Bound states of a waveguide dead end with one lead

· · A B · · ·
· · · C D · ·
· E · F · · ·
· G H I J · ↑
K L · M N O P
· Q · R · · ·

The lettered columns are 4, 5, 5, 3, 3, 4 and 5 wide, and the rows, from the top, 5, 4, 4, 5, 3 and 5 high. The arrow continues its row or column to infinity. With hard walls, bound the eigenvalues λₙ of −∇² below the continuum.

Bounds are rounded outwards (lower ones down, upper ones up). Gaps and binding energies come from the printed numbers.

The lead is 5 wide, so the continuum's edge is π²/25 = 0.3947842. Hersch's method gives each shared border its own number p, and adds p∫ψ² over that border to the energy on one side and −p∫ψ² on the other, which changes nothing in total. Each piece then separates into intervals with these Robin coefficients at their ends (∞ at walls), and λ₁ is at least the lowest piece's level. The table gives each interval's two coefficients and its ground state, with rounded constants and coordinates measured within the piece, and adds up the exact levels, each rounded down.

piece | x ends: ground state | y ends: ground state | level ≥
A | (∞, −0.37): sinh(0.348x) | (∞, ∞): sin(πy/5) | −0.122 + 0.394 = 0.272
B | (0.37, ∞): sin(0.688(3−x)) | (−0.46, ∞): sinh(0.450(5−y)) | 0.473 − 0.203 = 0.270
C | (∞, 0.62): sin(0.753x) | (−0.54, 0.46): cosh(0.541(4−y) + 1.3) | 0.567 − 0.293 = 0.274
D | (−0.62, ∞): sinh(0.584(3−x)) | (∞, ∞): sin(πy/4) | −0.341 + 0.616 = 0.275
E | (∞, ∞): sin(πx/5) | (−0.39, ∞): sinh(0.343(4−y)) | 0.394 − 0.118 = 0.276
F | (∞, ∞): sin(πx/3) | (−0.9, 0.54): cosh(0.900(4−y) + 0.69) | 1.096 − 0.811 = 0.285
G | (∞, 0.27): sin(0.427x) | (0.18, 0.39): cos(0.295y − 0.55) | 0.182 + 0.086 = 0.268
H | (−0.27, −0.23): cosh(0.355(5−x) − 0.77) | (∞, ∞): sin(πy/5) | −0.126 + 0.394 = 0.268
I | (0.23, 0.18): cos(0.351x − 0.58) | (0.35, 0.9): sin(0.382(5−y) + 0.40) | 0.123 + 0.146 = 0.269
J | (−0.18, ∞): sin(0.374(3−x)) | (0.1, ∞): sin(0.367(5−y)) | 0.139 + 0.134 = 0.273
K | (∞, −0.91): sinh(0.909x) | (∞, ∞): sin(πy/3) | −0.826 + 1.096 = 0.270
L | (0.91, ∞): sin(0.524(5−x)) | (0.37, −0.18): sinh(0.0524y + 0.14) | 0.274 − 0.003 = 0.271
M | (∞, 0.14): sin(0.600x) | (0.9, −0.35): sinh(0.294y + 0.34) | 0.360 − 0.087 = 0.273
N | (−0.14, 0.9): sin(0.266(3−x) + 0.29) | (∞, −0.1): sin(0.451y) | 0.070 + 0.203 = 0.273
O | (−0.9, 0.45): cosh(0.900(4−x) + 0.55) | (∞, ∞): sin(πy/3) | −0.811 + 1.096 = 0.285
P | (−0.45, ∞): sinh(0.439(5−x)) | (∞, 0.35): sin(0.682y) | −0.193 + 0.464 = 0.271
Q | (∞, ∞): sin(πx/5) | (∞, −0.37): sinh(0.348y) | 0.394 − 0.122 = 0.272
R | (∞, ∞): sin(πx/3) | (∞, −0.9): sinh(0.900y) | 1.096 − 0.810 = 0.286

The lead at P, with p = −0.35, has π²/25 − 0.35² ≥ 0.272. So λ₁ ≥ 0.268.

Cutting off a lead 1.5 widths down with a Robin wall of coefficient κ leaves a tail that costs at least its threshold minus κ². So λₙ is at least the smaller of that and the cut region's n-th level, which finite elements bound by Lehmann–Goerisch. The same functions, with tails that decay at the rate κ, give upper bounds. Binding is the edge minus the upper bound.

n | κ | lower | upper | binding/edge | gap/binding
1 | 0.304 | 0.302297 | 0.302304 | 23.4% | 0.0076%
2 | 0.2566 | 0.328908 | 0.328916 | 16.7% | 0.012%

Neumann cuts at the arrows' tails leave level 3 at or above 0.4654, so exactly two levels lie below the edge. The maps give the trial probabilities in percent (uncertified), with the sign of ψ, or ± where both signs matter.

n = 1, with under 1% in the lead:
 ·  · <1 <1  ·  ·  ·
 ·  ·  · <1 <1  ·  ·
 ·  3  · <1  ·  ·  ·
 · 28 20 25 10  ·  ·
<1  6  ·  4  3 <1 <1
 ·  1  · <1  ·  ·  ·

n = 2, with under 1% in the lead:
  ·   ·  <1  <1   ·   ·   ·
  ·   ·   ·  <1  <1   ·   ·
  ·  +4   ·  <1   ·   ·   ·
  · +33  ±6 −24 −12   ·   ·
 <1 +10   ·  −5  −4  <1  <1
  ·  +2   ·  <1   ·   ·   ·